Two atoms in a one-dimensional trap with a point barrier

Atoms A and B of masses 3 and 2 move on a continuous line, each in a harmonic trap with ħ = ω = 1, at whose centre sits a fixed point barrier C. Pairs repel by gδ(x − x′), with g(AB) = 3, g(AC) = 10 and g(BC) = 5. E is the lowest level of odd parity.

Bounds are rounded outwards (lower ones down, upper ones up). Gaps come from the printed numbers.

In mass-scaled coordinates this is a plane oscillator, where a pair of reduced mass μ makes a δ line of strength γ = g√μ: 3√(6/5) = 3.2863 for AB, 10√3 = 17.321 for AC and 5√2 = 7.0711 for BC. Each ordering fills a wedge of angle φ, with cos²φ = (6/5) × 3/3² = 2/5 (50.768°) for BAC, cos²φ = (6/5) × 2/2² = 3/5 (39.232°) for ABC and φ = 90° for ACB. Free levels are 2, 2, 4, 4, 4, 4, 6, 6, …, and hard cores on all three pairs give 1 + 180°/90.000° in ACB, so 2 ≤ E ≤ 3.

In the free states with (1, 0) and (0, 1) quanta along and across AB, √π V = 3.2863 × [[1, 0], [0, 0]] + 17.321 × [[2/5, 0.4899], [0.4899, 3/5]] + 7.0711 × [[3/5, −0.4899], [−0.4899, 2/5]] ≈ [[14.457, 5.021], [5.021, 13.221]], with eigenvalues 8.780 and 18.898, so first order estimates 2 + 8.780/√π = 6.954, beyond even the hard-core value.

Weinstein weakens each line by letting it act on only n Hermite modes. With G their free resolvent, each negative eigenvalue of 1/γ + G(ε) is a level lifted above ε. Take ε = 2.89 and the mode x exp(−x²/2), which leaves 1.39 for the motion across. On one line G = Γ(−0.445)/2Γ(0.055) = −0.10196. Between lines whose directions differ by θ, √π G = Σⱼ C(2j, j) 4⁻ʲ cos²ʲ⁻¹θ (cos²θ − 2j sin²θ)/(2j + 2 − ε):
AB and AC, θ = 50.768°: √(2/5) × [−1/0.89 − (2/5)/1.11 − (3/10)/3.11 − (4/25)/5.11 − (77/1000)/7.11 + …], so the whole series gives G = −0.58116
AB and BC, θ = 39.232°: √(3/5) × [−1/0.89 − (1/10)/1.11 − (9/40)/3.11 − (81/400)/5.11 − (2457/16000)/7.11 + …], so G = −0.60066
AC and BC, θ = 180° − 90.000°: G = 0 at a right angle.
On AB, AC and BC, 1/γ + G = [[0.30429 − 0.10196, −0.58116, −0.60066], [−0.58116, 0.05774 − 0.10196, 0], [−0.60066, 0, 0.14142 − 0.10196]], with eigenvalues −0.743, −0.0032 and 0.943. Of two free levels under 2.89, none can stay, so E ≥ 2.89. At 2.94, [[0.250, −0.567, −0.577], [−0.567, 0.003, 0], [−0.577, 0, 0.087]] lifts one of two, too few.

Rayleigh–Ritz with polynomials in each wedge's polar coordinates gives upper bounds. Gaps are relative to the shift from 2, about 0.894.
n | trial functions | lower | upper | gap | time
1 | hard cores | 2.89 | 3.00 | 12% | 0.12 s
2 | 18 | 2.8935 | 2.9029 | 1.1% | 0.14 s
4 | 60 | 2.893568 | 2.893594 | 0.0029% | 0.18 s
8 | 126 | 2.8935793 | 2.8935835 | 0.00047% | 0.28 s
16 | 270 | 2.8935822 | 2.8935833 | 0.00012% | 0.62 s
32 | 432 | 2.89358294 | 2.89358321 | 3.0×10⁻⁵% | 1.5 s
So 2.89358294 ≤ E ≤ 2.89358321. Eight modes give 2.850 without AB (whose trial ⟨V⟩ is 0.001), 2.184 without AC (whose trial ⟨V⟩ is 0.030) and 2.291 without BC (whose trial ⟨V⟩ is 0.070).

The same methods enclose the other low levels of this symmetry.
level | free | bounds (lower at n = 8) | all cores hard
second | 2 | [4.047825, 4.047889] | 1 + 180°/50.768° ≈ 4.546 in BAC
third | 4 | [4.817423, 4.817429] | 3 + 180°/90.000° ≈ 5.000 in ACB
fourth | 4 | [4.876529, 4.876541] | 1 + 360°/90.000° ≈ 5.000 in ACB
fifth | 4 | [5.106423, 5.106426] | 1 + 180°/39.232° ≈ 5.588 in ABC
sixth | 4 | [5.97305, 5.97340] | 3 + 180°/50.768° ≈ 6.546 in BAC

Scaling all couplings:
g(AB), g(AC), g(BC) | lower at n = 16 | upper
0.3, 1, 0.5 | 2.3779653 | 2.3779656
1.5, 5, 2.5 | 2.7986124 | 2.7986133
6, 20, 10 | 2.9453393 | 2.9453403
30, 100, 50 | 2.9888269 | 2.9888273